Casimir inequalities for a spin-1 Heisenberg strip with three sites, two squares and one hexagon per cell

Each cell n ∈ ℤ has spins aₙ, bₙ and cₙ of length 1 (ħ = 1), and

H = Σₙ [aₙ·bₙ + aₙ·cₙ + cₙ·aₙ₊₂ + aₙ·aₙ₊₁ + bₙ·bₙ₊₁].

Bound the ground-state energy per cell, e, in exact rationals by adding angular momenta.

Bounds and percentage ranges are rounded outwards (lower ends down, upper ends up), but a fraction's decimal after ≈ is rounded to the nearest. The gap and percentages come from the printed bounds.

Averaged over n, let x = ⟨aₙ·bₙ⟩, y = ⟨aₙ·cₙ + cₙ·aₙ₊₂⟩/2, z = ⟨aₙ·aₙ₊₁⟩ and u = ⟨bₙ·bₙ₊₁⟩, so that e = x + 2y + z + u. A block here is two groups of spins, with one coupling inside each and one between them. The pairs in a group of total length A add up to [A(A + 1) − Σs(s + 1)]/2, and groups of lengths A ≥ B have a scalar product in [−B(A + 1), AB]. A block's lowest level, averaged over its images under the lattice's symmetries, is a linear inequality on the means, and a linear program combines these.

Single bonds give x ≥ −2, y ≥ −2, z ≥ −2 and u ≥ −2, so e ≥ −2 − 4 − 2 − 2 = −10.

Blocks of three spins:
- b₂·(b₁ + a₂) ≥ −1×(2 + 1), so x + u ≥ −3 (the last optimum had −4).
- c₁·(a₁ + a₃) ≥ −1×(2 + 1), so y ≥ −3/2 (was −2).
- a₂·(a₁ + a₃) ≥ −1×(2 + 1), so z ≥ −3/2 (was −2).
Then e = (x + u) + 2y + z ≥ −3 − 3 − 3/2 = −15/2 = −7.5. An optimal point is x = −3/2, y = −3/2, z = −3/2, u = −3/2.

Blocks of four spins:
- a₃·(c₁ + b₃ + c₃) ≥ −1×(3 + 1), so x + 2y ≥ −4 (was −9/2).
- a₂·(a₁ + b₂ + a₃) ≥ −1×(3 + 1), so x + 2z ≥ −4 (was −9/2).
- b₂·(b₁ + a₂ + b₃) ≥ −1×(3 + 1), so x + 2u ≥ −4 (was −9/2).
- a₃·(c₁ + a₂ + c₃) ≥ −1×(3 + 1), so 2y + z ≥ −4 (was −9/2).
Then e = (1/3)(x + 2y) + (1/6)(x + 2z) + (1/2)(x + 2u) + (2/3)(2y + z) ≥ −4/3 − 2/3 − 2 − 8/3 = −20/3 ≈ −6.6667. An optimal point is x = −4/3, y = −4/3, z = −4/3, u = −4/3.

Blocks of five spins:
- a₃·(c₁ + a₂ + b₃ + c₃) ≥ −1×(4 + 1), so x + 2y + z ≥ −5 (was −16/3).
Then e = (1/2)(x + 2y + z) + (1/2)(x + 2u) + (1/2)(2y + z) ≥ −5/2 − 2 − 2 = −13/2 = −6.5. An optimal point is x = −1, y = −3/2, z = −1, u = −3/2. Such blocks of six gain nothing in x, y, z and u alone.

All two-group blocks of up to six among nine consecutive spins (ordered a₁, b₁, c₁, a₂, …), with 18 unknowns, stay at −13/2.

From above, take products of blocks in which two groups at full length are coupled to their least total spin. The projection theorem gives the moments, and a bond between blocks has their product. Periods of 1, 2 and 3 cells were searched.
- Single spins, repeated every two cells: point a₁, b₂, c₂ up and b₁, c₁, a₂ down. Then x = −1, y = −1, z = −1 and u = −1, so e ≤ −5.
- Pairs: nothing lower was found.
- Up to five spins: nothing lower was found.

Numerically, weighted clusters of 8 spins certify e ≥ −6.322 (0.2 s for the best cluster tried), and a matrix-product state of bond dimension 32 certifies e ≤ −5.911 (2 s). The gap between the rational bounds −13/2 and −5 is 1.50, about 25% of |e| ≈ 5.911. By the numerical bounds, the rational lower bound's own error is 11 to 40% of that gap.

The matrix-product state has x = −1.143, y = −1.224, z = −1.057 and u = −1.264 (uncertified). Its excess over −13/2, which includes its own error, is the sum of each inequality's slack times its multiplier:

inequality | slack | multiplier | product
x + 2y + z ≥ −5 | 0.352 | 1/2 | 0.176
x + 2u ≥ −4 | 0.329 | 1/2 | 0.165
2y + z ≥ −4 | 0.495 | 1/2 | 0.248

These products, from the rounded means, add up to 0.589.